Is ClCN linear or bent?

Let ρ be the departure of the Cl–C–N angle of ClCN from 180°, in radians, and model the bend as motion in a whole plane with radius ρ. In cm⁻¹,

H = −4.1∇² + V, V = 9207ρ² + 245ρ⁴.

V was fitted to CCSD(T)/def2-TZVPP energies along a relaxed scan to ρ = 0.8 (rms error 1 cm⁻¹), and K = 4.1 comes from the mass-weighted length of that path's inner part; the rounded numbers define H. Its levels E(n, ℓ) have n radial nodes and angular momentum ℓ. Bound γ = 1 − 4[E(0,1) − E(0,0)]/[E(1,0) − E(0,0)], which is −1 for a harmonic linear molecule and +1 for a rigidly bent one. All claims are about this model, not about experiment.

Bounds, including derived ones, are rounded outwards (lower ones down, upper ones up). Slacks come from the printed numbers.

V is lowest at 180°, with harmonic quantum 2√(4.1·9207) = 388.6. Put t = ρ². The uncertainty relation in sector ℓ is ⟨−∇²⟩⟨t⟩ ≥ (ℓ + 1)², so a line under V(t) gives a bound. V exceeds its tangent at t = b by 245(t − b)². For ℓ = 0, b = 0.02 gives −0.098 + 2√(4.1·9216.8), so E(0,0) ≥ 388.68. For ℓ = 1, b = 0.04 gives −0.392 + 4√(4.1·9226.6), so E(0,1) ≥ 777.59. For ℓ = 2, b = 0.06 gives −0.882 + 6√(4.1·9236.4), so E(0,2) ≥ 1166.71.

From above, the radial function ρ^p exp(−kt) has ⟨tʲ⟩ = (p + 1)…(p + j)/(2k)ʲ and kinetic energy 2Kk(1 + ℓ²/p), or 2Kk at ℓ = 0. For ℓ = 0, p = 0 and k = 23.7 give kinetic energy 194.34000 and ⟨V⟩ = 194.24051 + 0.21809, so E(0,0) ≤ 388.7986. For ℓ = 1, p = 1 and k = 23.7 give kinetic energy 388.68000 and ⟨V⟩ = 388.48101 + 0.65428, so E(0,1) ≤ 777.8153. For ℓ = 2, p = 2 and k = 23.7 give kinetic energy 583.02000 and ⟨V⟩ = 582.72152 + 1.30855, so E(0,2) ≤ 1167.0501.

Barta's bound, the least local energy Hψ/ψ of a nodeless radial function, can follow the shape of V. The function exp(−23.9806t)(1 + 1.19t)^0.23 has local energy

(388.793 + 925.93t + 524.672t² + 265.703t³ + 346.945t⁴)/(1 + 1.19t)²,

which dips to 388.79316 at t = 0 and 388.79343 at t = 0.045. The table gives its minimum, checked by Sturm's theorem, and each bound's slack, which is its distance to the opposite bound in the last row of the final table, relative to the zero-point energy 388.8.

ℓ | Barta's function | bound | slack | slack of the tangent | slack from above
0 | exp(−23.9806t)(1 + 1.19t)^0.23 | 388.7931 | 0.0014% | 0.030% | 4.6×10⁻⁵%
1 | ρ exp(−24.2114t)(1 + 0.655t)^0.76 | 777.8054 | 0.0023% | 0.058% | 0.00023%
2 | ρ² exp(−24.4936t)(1 + 0.407t)^1.9 | 1167.031 | 0.0043% | 0.087% | 0.00067%

E(1,0) has a node, so Barta's bound does not reach it. Write V = −2.305205 + 9254.53ρ² + 245(ρ² − 0.097)², and replace the square of R = ρ² − 0.097 by RPR ≤ R², where P projects on N states of the oscillator in front, as Bazley and Fox do. That lowers every level and leaves a finite matrix. With Ritz values from above, in N + 1 states:

N | E(0,0) | E(0,1) | E(0,2) | E(1,0) | γ | time
1 | [388.69, 388.80] | [777.59, 777.82] | [1166.72, 1167.05] | [1166.55, 1167.27] | [−1.0014, −0.9974] | 10 ms
2 | [388.79842, 388.79843] | [777.81440, 777.81441] | [1167.0475, 1167.0476] | [1166.83, 1167.27] | [−1.0001, −0.9988] | 10 ms
3 | [388.79842, 388.79843] | [777.81440, 777.81441] | [1167.0475, 1167.0476] | [1167.2649, 1167.2650] | [−0.998884, −0.998883] | 10 ms

So in this model ClCN is close to the linear limit. E(1,0) − E(0,2), which is zero for an oscillator, lies in [0.21730, 0.21750]; first order in 245ρ⁴ gives 2·245·4.1/9207 = 0.218.

Gaps and ratios use the printed bounds unless stated. Intermediate decimals and uncertified values are each rounded from full precision. The verdict uses the row N = 3.